The order of the levels of a Cornell potential with a Gaussian contact term for bottomonium

In the continuum in three dimensions, H = −0.2∇² + V(r), in GeV and GeV⁻¹, for two quarks of mass 5, with V(r) = −0.5/r + 0.18r − 0.6e^(−r²). A level's label starts with its number of radial nodes plus one. In what order do the lowest levels come, and how short a proof does each step have?

Bounds are rounded outwards (lower ones down, upper ones up), and each staircase's heights away from the curve that it bounds, sometimes with an extra margin. Gaps between levels come from the printed numbers.

At a fixed energy ε, w = √r times the radial function obeys w″ = Qw in the variable ln r, with Q = (ℓ + ½)² + 5r²(V − ε). By Sturm's theorem its zeros count the sector's levels below ε, and raising Q can only remove zeros. So a staircase above Q can prove that one level is below ε, and a staircase below Q that the next is above. The table lists consecutive levels from a validated integration, with the running number of states, not counting spin. It then gives the uncertified kinetic energy, the gap to the next level, between the middles of their intervals and relative to the lower one's kinetic energy, a separating ε, and the fewest steps found for the two staircases, with at most 60 each and round radii.

level | E between | states | ⟨T⟩ | gap | ε | steps
1s | −0.4401 and −0.4400 | 1 | 0.672 | 104% | 0.1 | 5 + 3
1p | 0.2608 and 0.2609 | 4 | 0.451 | 26% | 0.3 | 19 + 16
2s | 0.3761 and 0.3762 | 5 | 0.421 | 47% | 0.51 | 11 + 4
1d | 0.5735 and 0.5736 | 10 | 0.377 | 20% | 0.6 | 18 + 16
2p | 0.6483 and 0.6484 | 13 | 0.419 | 22% | 0.69 | 25 + 32
3s | 0.7395 and 0.7396 | 14 | 0.453 | 8.3% | – | none found
1f | 0.7771 and 0.7772 | 21 | 0.382 | 22% | 0.82 | 11 + 16
2d | 0.8619 and 0.8620 | 26 | 0.441 | 18% | 0.9 | 23 + 28
3p | 0.9414 and 0.9415 | 29 | 0.472 | – | – | –

Three of these pairs of staircases are written out below. On a step of height ±k², let a be k times its length in ln r. Then y = w′/w becomes k(y + k tanh a)/(k + y tanh a) for +k², and k(y − k tan a)/(k + y tan a) for −k². A finite first step starts w at y = k, and the last step adds a zero if it's entered with y < −k. A wall is an infinitely high step, which starts w at zero or ends the count. Each row gives the radius where a step ends, its height (proved in interval arithmetic), a, the new y and the zeros so far. The proof itself uses unrounded a and y.

For 2s < 0.51, Q = 0.05(5 − 50r − 51r² + 18r³) − 3r²e^(−r²), and a staircase above Q must give at least two zeros:
r | height | a | y | zeros
0.11 | 0.26 | – | 0.5099 | 0
0.22 | −0.09 | 0.2079 | 0.3287 | 0
0.33 | −0.55 | 0.3007 | 0.08681 | 0
0.45 | −1.11 | 0.3268 | −0.2629 | 0
0.62 | −1.8 | 0.4300 | −0.9649 | 0
1.5 | −2.85 | 1.492 | 3.586 | 1
2.8 | −6.91 | 1.641 | −2.225 | 1
3.2 | −4.37 | 0.2791 | −4.064 | 1
3.8 | 3.32 | 0.3131 | −10.85 | 1
5.2 | 44.85 | 2.101 | 7.602 | 2
∞ | wall | – | – | 2

For 1d > 0.51, Q = 6.25 − 2.5r − 2.55r² + 0.9r³ − 3r²e^(−r²), and a staircase below Q must give no zeros:
r | height | a | y | zeros
0.93 | 1.35 | – | 1.162 | 0
1.4 | −0.61 | 0.3195 | 0.6055 | 0
3.7 | −2.13 | 1.418 | −2.404 | 0
∞ | 7.67 | – | k ≈ 2.769 | 0

For 1d < 0.6, Q = 6.25 − 2.5r − 3r² + 0.9r³ − 3r²e^(−r²), and a staircase above Q must give at least one zero:
r | height | a | y | zeros
0.63 | 6.26 | – | 2.502 | 0
0.89 | 2.91 | 0.5894 | 1.917 | 0
1.1 | 1.21 | 0.2330 | 1.550 | 0
1.3 | −0.01 | 0.01671 | 1.230 | 0
1.45 | −1.02 | 0.1103 | 0.9853 | 0
1.6 | −1.7 | 0.1284 | 0.7444 | 0
1.8 | −2.33 | 0.1798 | 0.4290 | 0
2 | −3.1 | 0.1855 | 0.09423 | 0
2.25 | −3.76 | 0.2284 | −0.3525 | 0
2.85 | −4.4 | 0.4959 | −1.636 | 0
3.1 | −3.51 | 0.1575 | −2.245 | 0
3.4 | −1.55 | 0.1150 | −3.017 | 0
3.7 | 1.52 | 0.1042 | −3.874 | 0
4 | 5.86 | 0.1887 | −4.878 | 0
4.4 | 13.84 | 0.3546 | −6.524 | 0
5 | 31.26 | 0.7147 | −10.89 | 0
6.3 | 96.48 | 2.270 | 14.95 | 1
∞ | wall | – | – | 1

For 2p > 0.6, Q = 2.25 − 2.5r − 3r² + 0.9r³ − 3r²e^(−r²), and a staircase below Q must give at most one zero:
r | height | a | y | zeros
0.29 | 1.06 | – | 1.030 | 0
0.43 | 0.23 | 0.1889 | 0.7989 | 0
0.54 | −0.49 | 0.1594 | 0.5799 | 0
0.64 | −1.16 | 0.1830 | 0.3461 | 0
0.74 | −1.83 | 0.1964 | 0.07322 | 0
0.86 | −2.61 | 0.2428 | −0.3233 | 0
1 | −3.46 | 0.2805 | −0.9046 | 0
1.2 | −4.54 | 0.3885 | −2.150 | 0
1.45 | −5.71 | 0.4522 | −5.882 | 0
3.2 | −8.74 | 2.340 | −0.9265 | 1
3.5 | −6.99 | 0.2369 | −1.710 | 1
3.8 | −4.67 | 0.1777 | −2.445 | 1
4.2 | −1.19 | 0.1092 | −3.400 | 1
4.7 | 5.5 | 0.2638 | −4.464 | 1
5.5 | 17.67 | 0.6607 | −5.271 | 1
∞ | 47.48 | – | k ≈ 6.891 | 1

For 1f < 0.82, Q = 12.25 − 2.5r − 4.1r² + 0.9r³ − 3r²e^(−r²), and a staircase above Q must give at least one zero:
r | height | a | y | zeros
1.3 | 12.26 | – | 3.501 | 0
1.8 | 3.12 | 0.5748 | 2.178 | 0
2.15 | −0.66 | 0.1443 | 1.482 | 0
2.5 | −3.26 | 0.2723 | 0.7956 | 0
2.9 | −5.59 | 0.3509 | −0.06222 | 0
3.7 | −7.53 | 0.6685 | −2.270 | 0
4.1 | −4.89 | 0.2270 | −3.646 | 0
4.6 | 1.6 | 0.1456 | −5.935 | 0
5.2 | 14.94 | 0.4739 | −13.12 | 0
6.7 | 82.14 | 2.297 | 10.12 | 1
∞ | wall | – | – | 1

For 2d > 0.82, Q = 6.25 − 2.5r − 4.1r² + 0.9r³ − 3r²e^(−r²), and a staircase below Q must give at most one zero:
r | height | a | y | zeros
0.65 | 2.3 | – | 1.517 | 0
0.83 | 0.8 | 0.2186 | 1.252 | 0
0.98 | −0.4 | 0.1051 | 0.9807 | 0
1.15 | −1.8 | 0.2146 | 0.5937 | 0
1.3 | −2.9 | 0.2088 | 0.2168 | 0
1.45 | −4.1 | 0.2211 | −0.2327 | 0
1.6 | −5.2 | 0.2245 | −0.7714 | 0
1.75 | −6.3 | 0.2249 | −1.447 | 0
1.95 | −7.8 | 0.3022 | −2.765 | 0
2.25 | −10 | 0.4525 | −7.483 | 0
4 | −14.4 | 2.183 | −0.5473 | 1
4.4 | −11.8 | 0.3274 | −1.812 | 1
4.8 | −7.5 | 0.2383 | −2.952 | 1
5.3 | −0.7 | 0.08291 | −4.274 | 1
5.9 | 11.8 | 0.3684 | −5.457 | 1
∞ | 33.6 | – | k ≈ 5.797 | 1